Bosons with frustrated hopping on the stacked triangular lattice at filling 1/3

Each site of the infinite stacked triangular lattice (triangular layers directly above one another) holds any number of bosons, n = b†b. A site has 6 in-plane bonds and 2 interlayer bonds.
H = Σ_in-plane K_ij + 0.1 Σ_interlayer K_ij + Σ u_i, with K_ij = b_i†b_j + h.c. and u = 3n(n − 1).
Bound e, the lowest energy per site at mean density ⟨n⟩ = 1/3.

Bounds and percentage ranges are rounded outwards (lower ends down, upper ends up). Gaps and other percentages come from the printed numbers.

Anderson's bound writes H as a sum of overlapping cluster Hamiltonians h, each at least its lowest level. A chemical potential handles the density: replacing u by v = u + 6.2n shifts e by 31/15. Each h conserves N = Σ n, so small N can be diagonalized (levels at or near the minimum are rounded down, to certified floors). For the tail of large N, h is bounded by a sum of one-site floors, since ±K_ij ≤ n_i + n_j.
An in-plane bond has h = K₁₂ + (5/31)(v₁ + v₂). On |0, 2⟩, |1, 1⟩, |2, 0⟩ it is [92/31, √2, 0; √2, 2, √2; 0, √2, 92/31]. For N = 0…2 the lowest levels are 0, −0.0001, 0.426. For whole n the floor is (15/31)n² − (15/31)n ≥ 0 on each end, so h ≥ 0 for all N.
An interlayer bond has 0.1 times the h of an in-plane bond.
So e ≥ −31/15 + 3 × (−0.0001) − 0.0001 ≥ −2.068.

Trial states bound e from above. The best Gutzwiller product of one-site states that was found has probabilities P(0), P(1), … ≈ 0.683, 0.302, 0.015, <0.001, … with |⟨b⟩| = 0.55; its phases are optimized over a 3-site cell. From its unrounded amplitudes, on-site energy 0.0962 and hopping −0.9497 give e ≤ −0.853. Products of clusters of 2 and 1 sites, holding 1/9 of the in-plane bonds, give −0.854. Those of 3 sites, holding 1/3 of the in-plane bonds, give −0.857.

In the table, a cluster's bonds first have equal weights within a class, each with its share of its ends. Then each u, n and bond gets its own weight. The chemical potential is optimized for every entry. Sectors up to the listed N (lower for a row's smaller clusters) are certified one by one. Gaps from the reweighted bounds to −0.857 are relative to T = 0.950, the size of the hopping energy in the cluster product.
clusters | sites | N ≤ | states in the largest sector | e ≥ (equal) | e ≥ (reweighted) | gap | seconds
bonds | 2, 2 | 24 | 25 | −2.067 | −2.067 | 127% | 0.3
pairs of adjacent bonds of one class | 3, 3 | 4 | 15 | −2.067 | −2.067 | 127% | 0.1
triangles + interlayer bonds | 3, 2 | 6 | 28 | −1.091 | −1.067 | 22% | 0.2
two triangles on one bond + interlayer bonds | 4, 2 | 10 | 286 | −1.325 | −0.997 | 15% | 0.9

Once averaged over the lattice's symmetries, a state has the same ⟨n⟩, ⟨u⟩ and ⟨K⟩ throughout each class, and reweighting exploits that. The optimum of the equally weighted two triangles on one bond + interlayer bonds has these uncertified averages:
part | averages | its best share of the class's u or K
α: 2 sites of degree 2 | ⟨n⟩ = 0.44, ⟨u⟩ = 0.10 | 0.49
β: 2 sites of degree 3 | ⟨n⟩ = 0.23, ⟨u⟩ = 0.01 | 0.51
4 in-plane bonds α–β | ⟨K⟩ = −0.61 | 0.67
1 in-plane bond β–β | ⟨K⟩ = 0.42 | 0.33
γ: 2 sites of degree 1 | ⟨n⟩ = 1.00, ⟨u⟩ = 1.15 | <0.01
1 interlayer bond γ–γ | ⟨K⟩ = −1.94 | 1.00
After reweighting, ⟨u⟩ = 0.00 to 0.04 on sites, ⟨K⟩ = −0.32 on in-plane bonds and ⟨K⟩ = −0.67 on interlayer bonds. Leaving the weights of n, of u or of the bonds unoptimized gives −1.034, −1.003 or −1.210. With all weights free, also making equivalent sites agree on every P(n) up to n = 4 adds nothing visible. Thus −0.997 ≤ e ≤ −0.857, and the Gutzwiller bound is too high by 0.42% to 16% of T.

With the hopping scaled by s, using reweighted two triangles on one bond + interlayer bonds:
s | e ≥ | Gutzwiller e ≤ | its largest |⟨b⟩|
1/4 | −0.241 | −0.186 | 0.51
1/2 | −0.488 | −0.395 | 0.53
3/4 | −0.740 | −0.619 | 0.54
5/4 | −1.257 | −1.093 | 0.56
3/2 | −1.518 | −1.337 | 0.56
2 | −2.044 | −1.833 | 0.57
As e is concave in s, the true hopping energy at s = 1 is at least (−2.044 + 0.857)/1 = −1.187 and at most (−0.857 + 0.241)/0.75 < −0.821.